From density inequalities to an energy bound: Bi³⁸⁺

Bi³⁸⁺ (rhodium-like bismuth) has 45 electrons and a fixed nucleus, with H = Σᵢ(−½∇ᵢ² − 83/rᵢ) + W (continuum, nonrelativistic, atomic units), where W sums 1/rᵢⱼ over 990 pairs. A state with density ρ has kinetic energy T ≥ K∫ρ^(5/3) with K = 2.235 (Lieb–Thirring, with Frank, Hundertmark, Jex and Nam's constant), and ⟨W⟩ ≥ D(ρ) − C∫ρ^(4/3) with C = 1.68 (Lieb–Oxford), where D is the Hartree energy. Use them to bound Bi³⁸⁺'s lowest energy E.

Bounds are rounded outwards (lower ones down, upper ones up). Gaps and percentages come from the printed numbers.

The Hartree–Fock determinant [Kr] 4d⁹ ²D gives E ≤ −19255. It has T = 19256 against K∫ρ^(5/3) = 14250, and a repulsion 303 below its Hartree energy against the allowance C∫ρ^(4/3) = 659 (ρ spherically averaged). So Lieb–Thirring gives away 5006, or 26% of T, and Lieb–Oxford 356.

Without W, Lieb–Thirring gives E ≥ −1.471 × 83² × 45^(1/3) ≥ −36045, where the exact shells give −83²(2/2 + 8/8 + 18/18 + 17/32) ≥ −24327. To keep W, use D(ρ) ≥ ∫Vρ − D(σ), which drops D(ρ − σ) ≥ 0. Here σ is a sum of Gaussians of charges q and radii a, with the potential V = Σq erf(r/a)/r. Then E ≥ 45μ − D(σ) + ∫min[Kρ^(5/3) − Cρ^(4/3) − (83/r − V + μ)ρ], minimized over ρ at each point. With (q, a) = (0.61, 0.0047), (3.6, 0.022), (12.8, 0.069), (28.1, 0.19) and μ = −81, E ≥ −29623. That is still 5296 below the bare shells.

Instead, apply Lieb–Thirring only to a share ε of T, just to tame the concave term, and keep the rest exact. As f(ρ) = εKρ^(5/3) − Cρ^(4/3) ≥ −C²ρ/(4εK), that costs about εT + 45C²/(4εK) = 19256ε + 14.2/ε, which suggests ε ≈ 0.027. The full bound is best at ε = 0.027, which leaves 45 electrons in h = −0.4865∇² − 83/r + V − C²/(0.108K), a shift of about 11.7. Then (q, a) = (1.2, 0.01), (5, 0.04), (15.7, 0.11), (23.2, 0.3) gives D(σ) ≤ 4853.34 (the unrounded sum of self-energies near 57.4, 249, 894, 716 and cross terms near 164, 192, 105, 757, 432, 1286) and, per electron, the lower bounds 1s² −3098.46, 2s² −576.64, 2p⁶ −557.02, 3s² −188.72, 3p⁶ −179.68, 3d¹⁰ −162.95, 4s² −88.27, 4p⁶ −84.29, 4d⁹ −77.14, so E ≥ −15153.88 − 4853.34 ≥ −20008.

A better line under f is a tangent to its convex envelope g, taken at the local value of σ: f(ρ) ≥ g(σ) + g′(σ)(ρ − σ). For ε = 0.037, g = f above ρ = (C/(2εK))³ = 1048, where the determinant has about 12 electrons. Now h = −0.4815∇² − 83/r + V + g′(σ), with (q, a) = (0.15, 0.0053), (1.2, 0.012), (5, 0.042), (15.6, 0.11), (23.2, 0.3). The tables give its terms at a few radii (adding V's parts as rounded), and then its filled levels beside the unscreened ones.

r | σ | V | g′(σ)
0.01 | 81100 | 15 + 91 + 132 + 160 + 87 = 485 | 161
0.02 | 19600 | 7 + 59 + 125 + 158 + 87 = 436 | 39.8
0.05 | 4800 | 3 + 24 + 91 + 150 + 86 = 354 | 1.43
0.1 | 1100 | 1 + 12 + 50 + 125 + 84 = 272 | −8.44
0.2 | 176 | 0.7 + 6.0 + 25.0 + 77.2 + 75.9 = 184.8 | −8.53
0.5 | 9.59 | 0.3 + 2.4 + 10.0 + 31.2 + 45.5 = 89.4 | −8.53
1 | 0.00231 | 0.1 + 1.2 + 5.0 + 15.6 + 23.2 = 45.1 | −8.53

subshell | electrons | −83²/(1.926n²) | determinant's orbital energy | level ≥
1s | 2 | −3577 | −3058 | −3015.22
2s | 2 | −894 | −571 | −567.52
2p | 6 | −894 | −552 | −550.65
3s | 2 | −397 | −183 | −185.19
3p | 6 | −397 | −174 | −177.00
3d | 10 | −397 | −157 | −161.47
4s | 2 | −224 | −80.1 | −85.21
4p | 6 | −224 | −75.8 | −81.50
4d | 9 | −224 | −68.2 | −74.65

With D(σ) ≤ 4866.11 (the unrounded sum of self-energies near 1.69, 47.9, 237, 883, 716 and cross terms near 15.5, 20.0, 24.0, 13.1, 155, 191, 105, 747, 432, 1278) and ∫[σg′(σ) − g(σ)] ≤ 176.42, E ≥ −14847.73 − 4866.11 − 176.42 ≥ −19891. Other shares, with σ refitted, give:

ε | constant shift: E ≥ | tangent: E ≥ | gain
0.009 | −20706 | −20705 | 1
0.02 | −20053 | −20012 | 41
0.07 | −20585 | −19997 | 588
0.1 | −21204 | −20148 | 1056

Evaluating each step in the determinant splits the gap (uncertified):

step | constant, ε = 0.027 | tangent, ε = 0.037
Lieb–Oxford | 356 | 356
Lieb–Thirring on εT | 135 | 185
replacing f by a line | 252 | 88
D(ρ − σ) | 1 | 1
the rest (orbital relaxation, mesh and rounding) | 9 | 6

The pointwise, constant and tangent bounds miss the determinant by 54%, 3.9% and 3.3% of its energy. In the last, Lieb–Oxford causes 56% of the gap. The bound −19891 closes 87% of the bare shells' gap. Onsager's smearing, which needs no share of T, gives the best bound, E ≥ −19542. The pointwise, constant and tangent bounds took 0.5, 0.9 and 5 seconds, but the constant one started from the σ of Onsager's bound, which took 4.